The hyperfine ground state of a vacancy with 24 nuclei

A spin 1/2, S₁, has H = Σ A S₁·I (model values, MHz) with 3 × ¹⁴N (I = 1, A = 40), 3 × ¹¹B (I = 3/2, A = 24), 3 × ¹¹B (I = 3/2, A = 12), 6 × ¹⁴N (I = 1, A = 10), 3 × ¹¹B (I = 3/2, A = 6) and 6 × ¹⁴N (I = 1, A = 5). Bound the lowest energy E₀.

Bounds are rounded outwards (lower ones down, upper ones up), term by term in the sums for δ. Errors come from the printed bounds.

E₀ is at least the sum of the minima of H's parts, and for spins a ≤ b a dot product lies between −a(b+1) and ab. Nucleus by nucleus, E₀ ≥ −3×40×(1/2)×(1 + 1) − 3×24×(1/2)×(3/2 + 1) − 3×12×(1/2)×(3/2 + 1) − 6×10×(1/2)×(1 + 1) − 3×6×(1/2)×(3/2 + 1) − 6×5×(1/2)×(1 + 1) = −367.5.

Call the groups' total spins S₂ to S₇. A star of bonds has no sign problem, so by Perron–Frobenius the ground state has each at its largest size, K = 3×1 = 3 for S₂, 3×3/2 = 9/2 for S₃, 3×3/2 = 9/2 for S₄, 6×1 = 6 for S₅, 3×3/2 = 9/2 for S₆ and 6×1 = 6 for S₇. Lieb–Mattis gives its total spin, S = |3 + 9/2 + 9/2 + 6 + 9/2 + 6 − 1/2| = 28. The collinear state gives E₀ ≤ −(1/2)×(40×3 + 24×9/2 + 12×9/2 + 10×6 + 6×9/2 + 5×6) = −199.5, and group by group E₀ ≥ −40×(1/2)×(3 + 1) − 24×(1/2)×(9/2 + 1) − 12×(1/2)×(9/2 + 1) − 10×(1/2)×(6 + 1) − 6×(1/2)×(9/2 + 1) − 5×(1/2)×(6 + 1) = −248.

Slice the couplings into nested layers, each with one coupling to a sum of spins S(…):
  16 S₁·S₂ ≥ −16×(1/2)×(3 + 1) = −32
  12 S₁·S(2,3) ≥ −12×(1/2)×(15/2 + 1) = −51
  2 S₁·S(2,3,4) ≥ −2×(1/2)×(12 + 1) = −13
  4 S₁·S(2,3,4,5) ≥ −4×(1/2)×(18 + 1) = −38
  S₁·S(2…6) ≥ −1×(1/2)×(45/2 + 1) = −11.75
  5 S₁·S(2…7) ≥ −5×(1/2)×(57/2 + 1) = −73.75
So E₀ ≥ −219.5.

For spin 1/2 and A > 0 the ground state has every group up and the central spin down, mixed with single flip-flops. Its energy is −ΣAK/2 − δ, where the secular equation reads δ = Σ A²K/(2ΣAK + 2δ − A). Here 2ΣAK = 798 and A²K = 40²×3 = 4800, 24²×9/2 = 2592, 12²×9/2 = 648, 10²×6 = 600, 6²×9/2 = 162, 5²×6 = 150. The right side falls with δ, so upper and lower bounds alternate, starting from half the largest A:
  δ ≤ 20 gives δ ≥ 4800/798 + 2592/814 + 648/826 + 600/828 + 162/832 + 150/833 ≥ 6.01 + 3.18 + 0.78 + 0.72 + 0.19 + 0.18 = 11.06
  δ ≥ 11.06 gives δ ≤ 4800/780.12 + 2592/796.12 + 648/808.12 + 600/810.12 + 162/814.12 + 150/815.12 ≤ 6.16 + 3.26 + 0.81 + 0.75 + 0.2 + 0.19 = 11.37
  δ ≤ 11.37 gives δ ≥ 4800/780.74 + 2592/796.74 + 648/808.74 + 600/810.74 + 162/814.74 + 150/815.74 ≥ 6.148 + 3.253 + 0.801 + 0.74 + 0.198 + 0.183 = 11.323
  δ ≥ 11.323 gives δ ≤ 4800/780.646 + 2592/796.646 + 648/808.646 + 600/810.646 + 162/814.646 + 150/815.646 ≤ 6.149 + 3.254 + 0.802 + 0.741 + 0.199 + 0.184 = 11.329
So E₀ ≥ −(798/4 + 11.329) = −210.829, and E₀ ≤ −210.823.

From above, couple spins of sizes a and b to c (a ⊗ b → c), step by step. In a coupled state Sᵢ acts as gᵢS(X) (projection theorem), with g = 1 at first. Joining X to Y adds the energy G times the product S(X)·S(Y), where G = Σ A gᵢgⱼ over the bonds between them:
  Align S(2,3,4,5) to 18: g = 1/6 for spin 3, 1/4 for spin 9/2 and 1/3 for spin 6.
  Align S(6,7) to 21/2: g = 3/7 for spin 9/2 and 4/7 for spin 6.
  S₁ with S(2,3,4,5), 1/2 ⊗ 18 → 35/2: product (323.75 − 0.75 − 342)/2 = −9.5, G = 40×(1/6) + 24×(1/4) + 12×(1/4) + 10×(1/3) = 19, energy −180.5; g scales by (0.75 − 9.5)/323.75 = −1/37 and 38/37.
  S(1…5) with S(6,7), 35/2 ⊗ 21/2 → 28: product (812 − 323.75 − 120.75)/2 = 183.75, G = 6×(−1/37)×(3/7) + 5×(−1/37)×(4/7) = −38/259, energy −1995/74.
So E₀ ≤ −180.5 − 1995/74 = −7676/37, with S = 28.

Diagonalizing 7 states certifies −210.8266 ≤ E₀ ≤ −210.8265 MHz. Measured from the upper end, and relative to the 11.3265 that it gains below the collinear state, the errors are 1383% for nuclei, 328% for groups, 77% for layers, 0.022% for δ's lower bound on E₀ and 30% for the coupled state. At total Sᶻ = 28, ⟨Sᶻ⟩ ≈ −0.472 for S₁, 2.985 for S₂, 4.492 for S₃, 4.498 for S₄, 5.998 for S₅, 4.500 for S₆ and 6.000 for S₇, which add up to it apart from rounding.